Bottom of the lowest band, from local energies, in a tetragonal lattice with space group P4̄2m

A particle in the infinite continuum has H = −∇² + V, where

V = 0.2 C₁ − 0.1 C₂ − 0.1 C₃
C₁ = cos z
C₂ = cos x + cos y
C₃ = sin x sin y sin z

The coordinates are the phases bᵢ·r of the cell's reciprocal basis, so ∇² = ∂x² + ∂y² + 0.25∂z², with energies in units of ħ²b₁²/2m. Reciprocal vectors G = (h, j, l) have integer entries, and |G|² = h² + j² + 0.25l². Bound the least energy E₀, which is measured from V's mean.

Bounds are rounded outwards (lower ones down, upper ones up). Percentages come from the printed numbers.

Term by term V ≥ −(0.2×1 + 0.1×2 + 0.1×1) = −0.5, and subdividing the cell proves V ≥ v = −0.401. To improve on E₀ ≥ −0.401, write H = (∇ + ∇S)†·(∇ + ∇S) + ε, with S real and periodic. Here ε = V + ∇²S − |∇S|² is the local energy of exp(−S). The first term is nonnegative and annihilates exp(−S), so min ε ≤ E₀ ≤ max ε (Barta).

Build S from C₁, C₂ and C₃. Each symmetrized wave C below has −∇²C = tC, so its coefficient in ∇Cᵢ·∇Cⱼ is that in CᵢCⱼ times (tᵢ + tⱼ − t)/2.

wave | t | size at most
C₁ | 0.25 | 1
C₂ | 1 | 2
C₃ | 2.25 | 1
C₄ = cos 2z | 1 | 1
C₅ = cos x cos z + cos y cos z | 1.25 | 2
C₆ = cos x cos y | 2 | 1
C₇ = sin x sin y sin 2z | 3 | 1
C₈ = cos 2x + cos 2y | 4 | 2
C₉ = cos 2x cos 2z + cos 2y cos 2z | 5 | 2
C₁₀ = sin 2x sin y sin z + sin x sin 2y sin z | 5.25 | 2
C₁₁ = cos 2x cos 2y | 8 | 1
C₁₂ = cos 2x cos 2y cos 2z | 9 | 1

C₁² = 1/2 + (1/2) C₄, so |∇C₁|² = 1/8 − (1/8) C₄
C₁C₂ = C₅, so ∇C₁·∇C₂ = 0
C₁C₃ = (1/2) C₇, so ∇C₁·∇C₃ = −(1/8) C₇
C₂² = 1 + 2 C₆ + (1/2) C₈, so |∇C₂|² = 1 − (1/2) C₈
C₂C₃ = (1/2) C₁₀, so ∇C₂·∇C₃ = −(1/2) C₁₀
C₃² = 1/8 − (1/8) C₄ − (1/8) C₈ + (1/8) C₉ + (1/8) C₁₁ − (1/8) C₁₂, so |∇C₃|² = 9/32 − (7/32) C₄ − (1/32) C₈ − (1/32) C₉ − (7/32) C₁₁ + (9/32) C₁₂

For S = s₁C₁ + s₂C₂ + s₃C₃, ε has mean −0.125 s₁² − s₂² − 0.28125 s₃², and its terms include C₁ times 0.2 − 0.25 s₁, C₂ times −0.1 − s₂ and C₃ times −0.1 − 2.25 s₃.

The coefficients 0.8, −0.1 and −2/45 would make ∇²S cancel V. Tuned for a term-by-term estimate, S = 0.48 C₁ − 0.1 C₂ − 0.044 C₃ gives
ε = −0.0393445 + 0.08 C₁ − 0.001 C₃ + 0.0292235 C₄ − 0.00528 C₇ + 0.0050605 C₈ + 0.0000605 C₉ + 0.0044 C₁₀ + 0.0004235 C₁₁ − 0.0005445 C₁₂.
The waves add up to at most 0.13552 in size, so E₀ ≥ −0.1749.

Tuned for the true minimum, S = 0.49 C₁ − 0.095 C₂ − 0.04 C₃ gives
ε = −0.0394875 + 0.0775 C₁ − 0.005 C₂ − 0.01 C₃ + 0.0303625 C₄ − 0.0049 C₇ + 0.0045625 C₈ + 0.00005 C₉ + 0.0038 C₁₀ + 0.00035 C₁₁ − 0.00045 C₁₂.
Subdivision proves −0.1067 ≤ ε ≤ 0.088 everywhere.

Since min ε is concave in S, it can be maximized numerically, and then proved by subdivision. The listed waves join S in order of their terms' sizes in the last ε above. The shortfall is measured from the upper end of −0.0757852 ≤ E₀ ≤ −0.0757851, which Ritz's method and a Schur complement give in 615 fully symmetric functions (the ground state is positive, so it has that symmetry).

waves in S | rounded coefficients of C₁, C₂, C₃ | E₀ ≥ | relative shortfall | time
C₁, C₂ and C₃ | 0.49, −0.096, −0.040 | −0.1065 | 41% | 53 ms
+ C₄, C₈ | 0.62, −0.100, −0.045 | −0.0858 | 13% | 0.2 s
+ C₇, C₁₀, C₁₂ | 0.63, −0.100, −0.044 | −0.0822 | 8.5% | 0.3 s
+ C₅, C₆, C₉, C₁₁ | 0.63, −0.100, −0.044 | −0.0821 | 8.3% (little gain) | 0.4 s
+ 12 more from the previous row's ε | 0.70, −0.100, −0.045 | −0.07650 | 0.94% | 0.8 s
+ 24 more from the previous row's ε | 0.71, −0.100, −0.045 | −0.075820 | 0.046% | 2.1 s

Add one wave to C₁, C₂ and C₃ and optimize again, for six of the nine others. C₄ with a rounded coefficient of 0.029 gives E₀ ≥ −0.0935 (removing 42% of the shortfall), C₈ with 0.0015 gives −0.1003 (20%), C₁₀ with 0.00067 gives −0.1049 (5.2%), C₁₁ with −0.00059 gives −0.1042 (7.5%) and C₁₂ with 0.0011 gives −0.1048 (5.5%). C₇ removes little or nothing.

Second-order perturbation theory gives −0.2²×(1/2)/0.25 − 0.1²×1/1 − 0.1²×(1/8)/2.25 ≈ −0.09056, which is provably too low, by about 19% of |E₀|.